Charge transfer with four strictly correlated electrons on 9 sites of a simple cubic lattice

A finite lattice model has four electrons, at most two per site. The sites are A (0,0,0), B (0,1,0), C (4,1,0), D (4,0,1), E (5,0,1), F (4,1,1), G (5,1,1), H (5,0,2), J (4,1,2). The Coulomb pair energy 36/r is rounded to w = 36, 25, 21, 18, 15, 9, 9, 8, 8, 8, 7, 7, 7, 7 at squared distances r² = 1, 2, 3, 4, 6, 16, 17, 18, 20, 21, 26, 27, 29, 30. A pair on one site has w = 50. For 0 ≤ x ≤ 0.7 the mean occupations are ρ = A x, B 0.1 + x, C 0.7 − x, D 0.6, E 0.5, F 0.7 − x, G 0.5, H 0.4, J 0.5. A plan is a mixture of configurations (lists of occupied sites) with these means, and V(x) is the least mean repulsion of any plan.

The pair energies are
   A  B  C  D  E  F  G  H  J
A 50 36  9  9  7  8  7  7  8
B    50  9  8  7  9  7  7  8
C       50 25 21 36 25 15 18
D          50 36 36 25 25 25
E             50 25 36 36 21
F                50 36 21 36
G                   50 25 25
H                      50 25
J                         50

Lower bounds. For a potential u on the sites, let c be the least of repulsion minus summed u over the 414 configurations. Averaging over a plan gives V(x) ≥ c + Σ u_i ρ_i(x), a line of slope u_A + u_B − u_C − u_F. Each u below is optimal at the stated x, and a configuration that attains c is in brackets.
1. At x = 0, u = (0, 2, 53, 66, 68, 77, 65, 55, 58) has c = 123 − 222 = −99 (AEFF) and Σuρ = 248.3 − 128x, so V ≥ 149.3 − 128x.
2. At x = 0.7, u = (4, 3, 0, 22, 16, 15, 9, 9, 10) has c = 92 − 38 = 54 (ABDG) and Σuρ = 45.1 − 8x, so V ≥ 99.1 − 8x.
3. Lines 1 and 2 cross at x ≈ 0.42, where u = (0, 0, 43, 62, 60, 64, 55, 45, 46) has c = 84 − 149 = −65 (ACEJ) and Σuρ = 210.6 − 107x, so V ≥ 145.6 − 107x.
4. Lines 1 and 3 cross at x ≈ 0.18, where u = (0, 1, 46, 69, 66, 74, 63, 53, 56) has c = 123 − 214 = −91 (AEFF) and Σuρ = 239.2 − 119x, so V ≥ 148.2 − 119x.
5. Lines 2 and 3 cross at x ≈ 0.47, where u = (1, 0, 7, 29, 27, 28, 20, 12, 13) has c = 92 − 56 = 36 (ABEF) and Σuρ = 76.7 − 34x, so V ≥ 112.7 − 34x.
6. Lines 1 and 4 cross at x ≈ 0.12, where u = (0, 1, 48, 69, 68, 76, 65, 55, 58) has c = 123 − 220 = −97 (AEFF) and Σuρ = 245.8 − 123x, so V ≥ 148.8 − 123x.
7. Lines 3 and 4 cross at x ≈ 0.22, where u = (0, 1, 44, 63, 62, 66, 57, 47, 48) has c = 123 − 194 = −71 (AEFF) and Σuρ = 217.2 − 109x, so V ≥ 146.2 − 109x.
8. Lines 3 and 5 cross at x ≈ 0.45, where u = (0, 0, 8, 29, 27, 29, 20, 12, 13) has c = 92 − 56 = 36 (ABEF) and Σuρ = 78.1 − 37x, so V ≥ 114.1 − 37x.
9. Lines 2 and 5 cross at x ≈ 0.52, where u = (4, 3, 0, 22, 22, 21, 15, 15, 16) has c = 92 − 50 = 42 (ABEF) and Σuρ = 60.7 − 14x, so V ≥ 102.7 − 14x.

Upper bounds. At both ends, and wherever the highest line changes, a plan attains it:
x = 0: 0.4 CDGJ + 0.2 EFFH + 0.1 BEFF + 0.1 CDEJ + 0.1 CDGH + 0.1 CEFH costs 0.4·143 + 0.2·178 + 0.1·125 + 0.1·146 + 0.1·140 + 0.1·154 = 149.3.
Lines 1 and 6, x = 0.5/5 = 0.1: 0.3 CDGH + 0.2 BEFJ + 0.2 CDGJ + 0.1 AEFF + 0.1 CDEJ + 0.1 EFFH costs 0.3·140 + 0.2·106 + 0.2·143 + 0.1·123 + 0.1·146 + 0.1·178 = 136.5.
Lines 6 and 4, x = 0.6/4 = 0.15: 0.35 CDGH + 0.25 BEFJ + 0.1 AEFF + 0.1 CDEJ + 0.1 CDGJ + 0.05 AEFJ + 0.05 DFGH costs 0.35·140 + 0.25·106 + 0.1·123 + 0.1·146 + 0.1·143 + 0.05·105 + 0.05·168 = 130.35.
Lines 4 and 7, x = 2/10 = 0.2: 0.4 CDGH + 0.2 BEFJ + 0.1 AEFF + 0.1 AEFJ + 0.1 BDGJ + 0.1 CDEJ costs 0.4·140 + 0.2·106 + 0.1·123 + 0.1·105 + 0.1·98 + 0.1·146 = 124.4.
Lines 7 and 3, x = 0.6/2 = 0.3: 0.2 AEFJ + 0.2 BDGH + 0.2 CDGH + 0.1 AEFF + 0.1 BCEJ + 0.1 BDGJ + 0.1 CDEJ costs 0.2·105 + 0.2·97 + 0.2·140 + 0.1·123 + 0.1·84 + 0.1·98 + 0.1·146 = 113.5.
Lines 3 and 8, x = 31.5/70 = 0.45: 0.4 BDGH + 0.2 ACEJ + 0.15 AEFJ + 0.1 ADEF + 0.1 BDGJ + 0.05 BCEJ costs 0.4·97 + 0.2·84 + 0.15·105 + 0.1·121 + 0.1·98 + 0.05·84 = 97.45.
Lines 8 and 5, x = 1.4/3 = 7/15: 0.4 BDGH + 7/30 ACEJ + 2/15 AEFJ + 0.1 BDGJ + 1/15 ADEF + 1/30 ABEF + 1/30 BDEJ costs 0.4·97 + (7/30)·84 + (2/15)·105 + 0.1·98 + (1/15)·121 + (1/30)·92 + (1/30)·105 = 581/6.
Lines 5 and 9, x = 10/20 = 0.5: 0.4 BDGH + 0.2 ACEJ + 0.1 ABEF + 0.1 ADGJ + 0.1 AEFJ + 0.1 BDEJ costs 0.4·97 + 0.2·84 + 0.1·92 + 0.1·99 + 0.1·105 + 0.1·105 = 95.7.
Lines 9 and 2, x = 3.6/6 = 0.6: 0.3 BDGH + 0.2 ABEJ + 0.1 ABEF + 0.1 ACEJ + 0.1 ADGH + 0.1 ADGJ + 0.1 BDEJ costs 0.3·97 + 0.2·87 + 0.1·92 + 0.1·84 + 0.1·98 + 0.1·99 + 0.1·105 = 94.3.
x = 0.7: 0.4 ABEJ + 0.2 ADGH + 0.2 BDGH + 0.1 ABDG + 0.1 BDEJ costs 0.4·87 + 0.2·98 + 0.2·97 + 0.1·92 + 0.1·105 = 93.5.
Mixing neighbouring plans attains it in between, so V is exact throughout. Its greatest sag below its end-to-end chord is 15.98, and relative to that the largest gap was 32% with 2 lines, 8.7% with 3 or 4 and 2.9% with 5 to 8.

At a kink two potentials are optimal, so their difference stops a combination of counts n from fluctuating:
x | slope | in every optimal plan
0.1 | −128 → −123 | 3n(D) − n(BF) − 5n(C) = −2, and also n(BCDF) = 2
0.15 | −123 → −119 | n(ABD) = 1
0.2 | −119 → −109 | 3n(AB) + 2n(C) + n(E) − n(FJ) = 2, and also n(ABC) = 1
0.3 | −109 → −107 | 2n(A) + n(BCD) = 2
0.45 | −107 → −37 | 33n(AB) − 2n(CFG) = 31
7/15 | −37 → −34 | n(A) − n(CF) = 0
0.5 | −34 → −14 | 5n(CDF) + 4n(EG) = 9
0.6 | −14 → −8 | n(ABCD) = 2
For any bias b between −107 and −37, V(x) − bx is least at x = 0.45.